How much frustration a ferromagnet on the line graph of the kagome lattice survives, J = (−1, −1, J₃)

Spins 1/2 sit on the infinite line graph of the kagome lattice (a site on each of its bonds, with two sites joined if those bonds meet). Its 2D cell has six sites (A1 to A6), and A2(0,1) is A2 shifted by (0,1) cells. Each cell's 18 bonds form three symmetry classes:
class 1, J₁ = −1: A1–A3, A1–A5, A2–A4, A2–A6, A3–A5, A4–A6 (making triangles)
class 2, J₂ = −1: A1–A2, A1–A2(0,1), A3–A4, A3–A4(1,0), A5–A6(1,0), A5–A6(0,1) (making chains)
class 3, J₃ > 0: A1–A4, A1–A6(0,1), A2–A3, A2–A5(0,−1), A3–A6(1,0), A4–A5(−1,0) (making hexagons)
H = Σ J Sᵢ·Sⱼ counts each bond once, with ħ = 1. Bound J₃*, the largest J₃ at which the fully polarized state is a ground state.

Bounds are rounded outwards (lower ones down, upper ones up), and a tiny safety margin can shift even round values. Gaps and percentages come from the printed bounds.

Let p₁, p₂, p₃ average the singlet projector Π = 1/4 − S·S by class. A cell's energy exceeds the polarized state's by 6p₁ + 6p₂ − 6J₃p₃. Three spins obey aΠ₁₂ + bΠ₂₃ ≥ Π₁₃/(1/a + 1/b) for a, b > 0, like conductances in series. The path A1–A3–A4 spans a class-3 bond. Sharing each ferromagnetic coupling among that path's symmetry copies gives 1 to its one class-1 bond and 1 to its one class-2 bond. So J₃* ≥ 1/(1 + 1) = 1/2.

To test magnons of long wavelength, tilt the spins by small angles proportional to u = 0, 0, 0, 0, 0, 0 on A1, A2, A3, A4, A5, A6, growing by 1 and 0 per cell along the axes. A bond's Π is then proportional to (Δu)², and by class Σ(Δu)² is 0, 2 × 1² = 2 and 2 × 1² = 2. So J₃* ≤ 2/2 = 1.

Each of these optimized states lies below the polarized one for J₃ over its entry, by interval arithmetic.
state | J₃* ≤
two magnons over 3000 nearby relative positions, with Bloch phases (0°, 0°) per cell | 0.720
three magnons over 9000 nearby relative positions, with Bloch phases (0°, 0°) per cell | 0.697
four magnons over 12000 nearby relative positions, with Bloch phases (0°, 0°) per cell | 0.717

Spread the coefficients of 6p₁ + 6p₂ − 6J₃p₃ over a cluster to make an operator W, perhaps with added terms whose weights cancel over equivalent places. If W ≥ 0, then summing its symmetry copies shows that no state lies below the polarized one, so J₃* ≥ J₃. Here are six of 50 clusters tried with tuned weights, each the best trade-off of bound and simplicity in its size range, except III, picked as a weaker contrast:
I, a tetrahedron: A1, A2, A3, A4
II, a triangle with five of its nine neighbours: A1, A2, A4, A3, A6, A5(−1,0), A3(−1,0), A5(0,−1)
III, a tetrahedron with four of its ten neighbours: A1, A2, A3, A4, A1(0,−1), A2(0,1), A3(−1,0), A4(1,0)
IV, a class-1 bond with its seven neighbours and two further sites: A1, A3, A5, A6(1,0), A6(0,1), A2(0,1), A4(1,0), A2, A4, A1(0,−1), A3(−1,0)
V, a tetrahedron with nine of its ten neighbours: A1, A2, A3, A4, A5, A6, A5(0,−1), A1(0,−1), A6(0,1), A2(0,1), A5(−1,0), A3(−1,0), A6(1,0)
VI, a tetrahedron with its ten neighbours: A1, A2, A3, A4, A5, A6, A5(−1,0), A5(0,−1), A6(1,0), A6(0,1), A1(0,−1), A2(0,1), A3(−1,0), A4(1,0)
The table has the best J₃ at which a search by Newton's method certified each, to 0.001, with the number of free weights in brackets.
cluster | sites | equal weights | tuned weights | added pair terms | added four-site terms | gap relative to 0.697 | seconds
I | 4 | 0.499 | none free | none free | none free | 28% | 0.1
II | 8 | 0.561 | 0.579 (12) | 0.588 (21) | not run | 16% | 0.9
III | 8 | 0.277 | 0.499 (1) | none free | none free | 28% | 0.9
IV | 11 | 0.517 | 0.611 (8) | 0.615 (18) | not run | 12% | 4
V | 13 | 0.570 | 0.619 (24) | 0.621 (62) | not run | 11% | 60
VI | 14 | 0.610 | 0.623 (6) | 0.624 (12) | not run | 10% | 7

At J₃ = 0.62, number the sites of VI from 1 to 14 and share out these weights evenly:
Π, class 1, total 6: 2 over 1–3, 2–4; 2.5 over 1–5, 2–6, 3–5, 4–6; 1.5 over 7–13, 8–11, 9–14, 10–12
Π, class 2, total 6: 2 over 1–2, 3–4; 2.1 over 1–12, 2–11, 3–14, 4–13; 1.9 over 5–9, 5–10, 6–7, 6–8
Π, class 3, total −3.72: −1.3 over 1–4, 2–3; −1.22 over 1–10, 2–8, 3–9, 4–7; −1.2 over 5–12, 5–14, 6–11, 6–13
Interval Cholesky factorization proves W ≥ 0.0033 outside the polarized multiplet, where it vanishes, so J₃* ≥ 0.62. The table's 0.623 comes from a separate certificate at that J₃, with the weights tuned to seven decimals.

The best lower bound is the table's entry for VI with added pair terms, whose certificate isn't printed. So 0.624 ≤ J₃* ≤ 0.697. Cluster VI closes 63% of the distance from 0.5 to 0.697. The softest single magnon found would put the threshold at 1.000, which the state of three magnons proves too high by at least 0.303.